Mean-field theory and entanglement in the transverse-field Ising model on a graph of six sites and eight bonds

Each site has a spin ½ with Pauli matrices X, Y, Z, and a string is a product of these. Is the lowest energy of a product of single-site states also a lower bound on the lowest eigenvalue E₀?
  (a) H = Z₁Z₂ − Z₂Z₃ − Z₂Z₄ + Z₃Z₅ + Z₃Z₆ + Z₄Z₅ + Z₄Z₆ + Z₅Z₆ − 2X₁ − 2X₂ − 5X₃ − 5X₄ − 2X₅ − 2X₆
  (b) H = −Z₁Z₂ − Z₂Z₃ − Z₂Z₄ − Z₃Z₅ − Z₃Z₆ − Z₄Z₅ − Z₄Z₆ + 2Z₅Z₆ − 3X₁ − 5X₂ − X₃ − X₄ − 5X₅ − 5X₆

Bounds are rounded outwards (lower ones down, upper ones up). Percentages come from the rounded numbers as printed.

(a) Such a product, with Bloch vectors (xᵢ, yᵢ, zᵢ), has the energy E = z₁z₂ − z₂z₃ − z₂z₄ + z₃z₅ + z₃z₆ + z₄z₅ + z₄z₆ + z₅z₆ − 2x₁ − 2x₂ − 5x₃ − 5x₄ − 2x₅ − 2x₆. Each vector has length at most 1, so with one Lagrange multiplier for each site,
  L = 2(x₁² + z₁²) + 2(x₂² + z₂²) + 5(x₃² + z₃²) + 5(x₄² + z₄²) + 2(x₅² + z₅²) + 2(x₆² + z₆²) ≤ 18,
and completing the squares gives
  2E + L + 18 = 2(x₁ − 1)² + 2(x₂ − 1)² + 5(x₃ − 1)² + 5(x₄ − 1)² + 2(x₅ − 1)² + 2(x₆ − 1)² + (1/2)(2z₁ + z₂)² + (1/6)(3z₂ − 2z₃ − 2z₄)² + (1/2)(z₃ + z₄ + 2z₅ + z₆)² + (1/6)(z₃ + z₄ + 3z₆)² + (1/33)(11z₃ − 4z₄)² + (35/11)z₄².
So every product of single-site states, and every mixture of them, has E ≥ −(18 + 18)/2 = −18.

Now allow entanglement, and take these blocks side by side (unnormalized, with Z = 1 on ↑):
  5|↑↑↑⟩ + 4|↑↑↓⟩ + 5|↑↓↑⟩ + 6|↑↓↓⟩ + 6|↓↑↑⟩ + 5|↓↑↓⟩ + 4|↓↓↑⟩ + 5|↓↓↓⟩ on sites 1, 2 and 3, with ⟨X₁⟩ = ⟨X₃⟩ = 50/51, ⟨X₂⟩ = 49/51, ⟨Z₂⟩ = ⟨Z₃⟩ = 0, ⟨Z₁Z₂⟩ = −10/51, ⟨Z₂Z₃⟩ = 10/51
  3|↑↑↑⟩ + 4|↑↑↓⟩ + 4|↑↓↑⟩ + 4|↑↓↓⟩ + 4|↓↑↑⟩ + 4|↓↑↓⟩ + 4|↓↓↑⟩ + 3|↓↓↓⟩ on sites 4, 5 and 6, with ⟨X₄⟩ = ⟨X₅⟩ = ⟨X₆⟩ = 56/57, ⟨Z₄⟩ = ⟨Z₅⟩ = ⟨Z₆⟩ = 0, ⟨Z₄Z₅⟩ = ⟨Z₄Z₆⟩ = ⟨Z₅Z₆⟩ = −7/57
A term's mean is the product of its parts' means in the blocks. This gives ⟨H⟩ = −10/51 − 10/51 − 7/57 − 7/57 − 7/57 − 2·(50/51) − 2·(49/51) − 5·(50/51) − 5·(56/57) − 2·(56/57) − 2·(56/57) = −5939/323 ≤ −18.3869. That is 2.1% deeper than the bound on products. So mean-field theory gives no lower bound, and every ground state is entangled.

On any set of mutually anticommuting strings P, Σ⟨P⟩² ≤ 1, because the operator Σ⟨P⟩P has the mean Σ⟨P⟩² and squares to that same number. These inequalities can be added with weights. The weighted sets
  2 × {Z₁Z₂, X₁}
  2 × {Z₂Z₃, X₂}
  1 × {Z₂Z₃, X₃}
  2 × {Z₂Z₄, X₄}
  2 × {Z₃Z₅, X₃}
  2 × {Z₄Z₅, X₄}
  2 × {Z₃Z₆, X₃}
  1 × {Z₄Z₆, X₄}
  2 × {Z₄Z₆, X₆}
  2 × {Z₅Z₆, X₅}
add up to 2⟨Z₁Z₂⟩² + 3⟨Z₂Z₃⟩² + 2⟨Z₂Z₄⟩² + 2⟨Z₃Z₅⟩² + 2⟨Z₃Z₆⟩² + 2⟨Z₄Z₅⟩² + 3⟨Z₄Z₆⟩² + 2⟨Z₅Z₆⟩² + 2⟨X₁⟩² + 2⟨X₂⟩² + 5⟨X₃⟩² + 5⟨X₄⟩² + 2⟨X₅⟩² + 2⟨X₆⟩² ≤ 18. By Cauchy–Schwarz, with each squared coupling divided by its coefficient in that sum,
  ⟨H⟩² ≤ 18·(1/2 + 1/3 + 1/2 + 1/2 + 1/2 + 1/2 + 1/3 + 1/2 + 4/2 + 4/2 + 25/5 + 25/5 + 4/2 + 4/2) = 390,
so all states have ⟨H⟩ ≥ −√390 ≥ −19.7485.

Hence −19.7485 ≤ E₀ ≤ −18.3869, a gap of 7.4% of the trial energy's depth below the spectrum's mean (at 0). Numerically (uncertified) E₀ ≈ −18.6182, so the lower bound has 83% of the slack.

(b) Here E = −z₁z₂ − z₂z₃ − z₂z₄ − z₃z₅ − z₃z₆ − z₄z₅ − z₄z₆ + 2z₅z₆ − 3x₁ − 5x₂ − x₃ − x₄ − 5x₅ − 5x₆. With
  L = 3(x₁² + z₁²) + 5(x₂² + z₂²) + (x₃² + z₃²) + (x₄² + z₄²) + 5(x₅² + z₅²) + 5(x₆² + z₆²) ≤ 20,
we have
  2E + L + 20 = 3(x₁ − 1)² + 5(x₂ − 1)² + (x₃ − 1)² + (x₄ − 1)² + 5(x₅ − 1)² + 5(x₆ − 1)² + (1/3)(3z₁ − z₂)² + (1/42)(14z₂ − 3z₃ − 3z₄)² + (1/5)(−z₃ − z₄ + 5z₅ + 2z₆)² + (3/35)(−z₃ − z₄ + 7z₆)² + (1/2)(z₃ − z₄)².
So every product of single-site states has E ≥ −(20 + 20)/2 = −20.

Now allow entanglement, and take these blocks side by side:
  4|↑↑↑⟩ + 3|↑↑↓⟩ + 3|↑↓↑⟩ + 3|↑↓↓⟩ + 3|↓↑↑⟩ + 3|↓↑↓⟩ + 3|↓↓↑⟩ + 4|↓↓↓⟩ on sites 1, 2 and 4, with ⟨X₁⟩ = ⟨X₂⟩ = ⟨X₄⟩ = 42/43, ⟨Z₂⟩ = ⟨Z₄⟩ = 0, ⟨Z₁Z₂⟩ = ⟨Z₂Z₄⟩ = 7/43
  3|↑↑↑⟩ + 3|↑↑↓⟩ + 3|↑↓↑⟩ + 2|↑↓↓⟩ + 2|↓↑↑⟩ + 3|↓↑↓⟩ + 3|↓↓↑⟩ + 3|↓↓↓⟩ on sites 3, 5 and 6, with ⟨X₃⟩ = ⟨X₅⟩ = ⟨X₆⟩ = 30/31, ⟨Z₃⟩ = ⟨Z₅⟩ = ⟨Z₆⟩ = 0, ⟨Z₃Z₅⟩ = ⟨Z₃Z₆⟩ = 5/31, ⟨Z₅Z₆⟩ = −5/31
This gives ⟨H⟩ = −7/43 − 7/43 − 5/31 − 5/31 + 2·(−5/31) − 3·(42/43) − 5·(42/43) − 30/31 − 42/43 − 5·(30/31) − 5·(30/31) ≤ −20.4066. That is 2.0% deeper than the bound on products, so the ground state is entangled.

The weighted sets
  6 × {Z₁Z₂, X₁}
  5 × {Z₂Z₃, X₂}
  5 × {Z₂Z₄, X₂}
  2 × {Z₃Z₅, X₃}
  2 × {Z₃Z₅, X₅}
  2 × {Z₄Z₅, X₄}
  2 × {Z₄Z₅, X₅}
  4 × {Z₃Z₆, X₆}
  4 × {Z₄Z₆, X₆}
  6 × {Z₅Z₆, X₅}
  2 × {Z₅Z₆, X₆}
add up to 6⟨Z₁Z₂⟩² + 5⟨Z₂Z₃⟩² + 5⟨Z₂Z₄⟩² + 4⟨Z₃Z₅⟩² + 4⟨Z₃Z₆⟩² + 4⟨Z₄Z₅⟩² + 4⟨Z₄Z₆⟩² + 8⟨Z₅Z₆⟩² + 6⟨X₁⟩² + 10⟨X₂⟩² + 2⟨X₃⟩² + 2⟨X₄⟩² + 10⟨X₅⟩² + 10⟨X₆⟩² ≤ 40. By Cauchy–Schwarz,
  ⟨H⟩² ≤ 40·(1/6 + 1/5 + 1/5 + 1/4 + 1/4 + 1/4 + 1/4 + 4/8 + 9/6 + 25/10 + 1/2 + 1/2 + 25/10 + 25/10) = 1448/3,
so all states have ⟨H⟩ ≥ −21.9697.

Hence −21.9697 ≤ E₀ ≤ −20.4066, a gap of 7.7% of the trial energy's depth below the spectrum's mean (at 0). Numerically E₀ ≈ −20.7042, so the lower bound has 81% of the slack.